Ground-state conditions on ⟨XX + YY⟩ for the spin-1/2 XXZ model in a field on the anisotropic kagome lattice, J = (0.5, 1), Δ = 0.5, h = 2.5

Spins 1/2 with Pauli matrices X, Y, Z sit on the infinite anisotropic kagome lattice. Its 2D cell has three sites (A, B1, B2), and B1(0,1) is B1 shifted by (0,1) cells. Each cell's six bonds form two symmetry classes:
class 1, J₁ = 0.5: A–B1, A–B1(0,1), A–B2, A–B2(−1,1) (making a connected net)
class 2, J₂ = 1: B1–B2, B1–B2(−1,0) (making chains)
H = Σ J (XᵢXⱼ + YᵢYⱼ + Δ ZᵢZⱼ) − h Σ Zᵢ counts each bond once, with Δ = 0.5 and h = 2.5. Bound t₂, the mean of ⟨XX + YY⟩ over the class-2 bonds, from both sides, for every periodic state that has the least energy per site, e.

Bounds and ranges are rounded outwards (lower ends down, upper ends up). Widths and percentages come from the printed numbers.

Let t₁, t₂ be the means of ⟨XX + YY⟩ over each class, z₁, z₂ those of ⟨ZZ⟩ over each class and m(A), m(B) those of ⟨Z⟩ over each letter's sites. Then e = (2/3)t₁ + (2/3)t₂ + (1/3)z₁ + (1/3)z₂ − (5/6)m(A) − (5/3)m(B). Averaged over spin rotations about z, a bond has ⟨XX⟩ = ⟨YY⟩ = t/2. A ground state is stationary, ⟨[H, O]⟩ = 0 for any local O. It is also stable, ⟨P†[H, P]⟩ ≥ 0, as no local operator P can lower its energy (Bratteli–Kishimoto–Robinson). Both conditions are linear in the state, so they survive averaging over symmetries.

Call B1 site 0 and its neighbours A, A(0,−1), B2, B2(−1,0) sites 1 to 4. Then
  [H, X₀]/2i = −2.5 Y₀ + 0.25 Y₀Z₁ + 0.25 Y₀Z₂ + 0.5 Y₀Z₃ + 0.5 Y₀Z₄ − 0.5 Z₀Y₁ − 0.5 Z₀Y₂ − Z₀Y₃ − Z₀Y₄
  [H, Y₀]/2i = 2.5 X₀ − 0.25 X₀Z₁ − 0.25 X₀Z₂ − 0.5 X₀Z₃ − 0.5 X₀Z₄ + 0.5 Z₀X₁ + 0.5 Z₀X₂ + Z₀X₃ + Z₀X₄
For P = aX₀ + ibY₀, stability reads a²(2.5 m(B) − 0.5 z₁ − z₂ − 0.5 t₁ − t₂) + 2ab(−2.5 + 0.5 m(A) + m(B)) + b²(2.5 m(B) − 0.5 z₁ − z₂ − 0.5 t₁ − t₂) ≥ 0 for all real a and b. In particular a = ±b gives 7m(B) − z₁ − 2z₂ − t₁ − 2t₂ − 5 + m(A) ≥ 0 and 3m(B) − z₁ − 2z₂ − t₁ − 2t₂ + 5 − m(A) ≥ 0.
Stationarity of Y₀X₁, with equivalent strings merged and B1(0,1) as site 5 and B2(−1,1) as site 6, is
  0.5 m(B) − 0.5 m(A) − 0.25 ⟨X₀X₁Z₂⟩ + 0.75 ⟨X₀X₁Z₃⟩ − 0.5 ⟨X₀X₁Z₄⟩ + 0.25 ⟨Y₀Y₁Z₅⟩ + 0.25 ⟨Y₀Y₁Z₆⟩ − 0.5 ⟨Y₀Z₁Y₃⟩ − 0.5 ⟨Y₀Z₁Y₅⟩ − 0.5 ⟨Y₀Z₁Y₆⟩ + 0.5 ⟨Z₀X₁X₂⟩ + ⟨Z₀X₁X₄⟩ = 0.

Any state bounds e from above. These repeat a unit along the given cell vectors, perhaps with commuting or disjoint gates on top, so that interval arithmetic can evaluate them on the infinite lattice.
optimized unit | repeated by | e ≤
three unentangled spins | (1,0) (0,1) | −1.9444
three spins with 6 commuting gates exp(−iθSᶻSᶻ), one a bond, in local axes | (1,0) (0,1) | −2.0361
one 15-site cluster | (2,−3) (1,1) | −2.0765
one 15-site cluster joined by three 4-site and one 3-site gate | (2,1) (1,−2) | −2.0953

The matrix ⟨P†Q⟩ over any list of operators is positive semidefinite in every state. A ground state averaged over symmetries keeps its energy, so entries can be equated under translations and 4 point operations, and many vanish or coincide by spin symmetries and time reversal. Optimizing over the remaining entries, or moments, is a semidefinite program, whose dual certificate is verified in interval arithmetic. Lists are centred on A and B1, with 1 included, and reach is the sum of an operator's sites' distances from the centre, in bonds. This positivity uses X, Y, Z to reach 3 (81+81); H's own bond strings to reach 3 (42+42); other Pauli strings on bonds to reach 3 (84+84); products of spins two steps apart to reach 2 (108+108). Stability uses X, Y, Z to reach 2 (39+39); bond strings to reach 1 (36+36). The equations come from those short products O of two listed operators whose commutator needs no new moment. Each row minimizes and maximizes t₂, and also e where no trial energy is assumed.
row | constraints | moments | equations | t₂ | width, of the possible 4 | e | seconds for t₂
1 | positivity, and e at most the unentangled state's | 1467 | 0 | −1.331 to −0.333 | 25% | ≥ −2.1425 | 5
2 | positivity, and e at most the best trial state's | 1467 | 0 | −1.252 to −0.801 | 11% | ≥ −2.1425 | 6
3 | positivity and stationarity, with no trial state | 1467 | 62 | −1.329 to 1.329 | 66% | −2.1420 to 3.1667 | 5
4 | row 3, and stability for P on one site | 1467 | 62 | −1.296 to 0.001 | 32% | −2.1420 to −1.8333 | 6
5 | row 3, and stability for sums of one-site operators | 1467 | 62 | −1.239 to −0.074 | 29% | −2.1420 to −1.8333 | 6
6 | row 5, with bond strings in those sums | 1467 | 62 | −1.228 to −0.278 | 24% | −2.1420 to −1.8693 | 6
7 | row 6 without stationarity | 1467 | 0 | −1.233 to −0.275 | 24% | −2.1424 to −1.8680 | 7
8 | row 6, and e at most the best trial state's | 1467 | 62 | −1.228 to −0.805 | 11% | ≥ −2.1420 | 9
9 | row 8 with longer lists | 3454 | 194 | −1.214 to −0.808 | 10% | ≥ −2.1406 | 76

Row 9 takes H's own bond strings to reach 4 (54+54); other Pauli strings on bonds to reach 4 (108+108); three-spin products to reach 2 (162+162) for positivity and X, Y, Z to reach 3 (81+81); bond strings to reach 2 (54+54) for stability. The trial energy alone (row 2) leaves a window of 0.451, stability and stationarity alone (row 6) leave 0.95, and together (row 8) they leave 0.423. With no wavefunction at all, the conditions prove e ≤ −1.8693, which is weaker than even the unentangled state.

The rows' certificates aren't printed. Row 9 gives the best lower bound on e, and a trial state the best upper one. So −2.1406 ≤ e ≤ −2.0953, which is 0.1509 to 0.1962 below the unentangled state's −1.9444. Diagonalizing 12 sites with periods (2,0) (1,−2) gives an uncertified −2.1667, which the lower bound rules out for the infinite lattice.
The result is −1.214 ≤ t₂ ≤ −0.808, from row 9. The unentangled state has −0.556, which is ruled out, and the best trial state has −0.992. Row 8 also bounds other symmetry-averaged means:
mean | proved range
t₁ | −0.123 to 0.001
z₁ | 0.184 to 0.581
z₂ | −0.429 to 0.172
XX on A–B1(1,0) (2 steps apart) | −0.002 to 0.098
XX on A–A(0,1) (2 steps apart) | −0.032 to 0.026
XX on A–A(1,0) (3 steps apart) | −0.059 to 0.025

At other fields, row 6 needs no trial state to give:
h | t₂ | e | width of e's range, relative to its lower end
1 | −1.296 to −0.077 | −1.4456 to −0.7578 | 48%
1.5 | −1.295 to −0.015 | −1.6406 to −1.0344 | 37%
2 | −1.283 to −0.240 | −1.8698 to −1.4558 | 22%
3 | −1.093 to −0.121 | −2.4577 to −2.3351 | 5.0%
The rows for h = 3.5 and 4.5 are left out, as the solver stopped short there.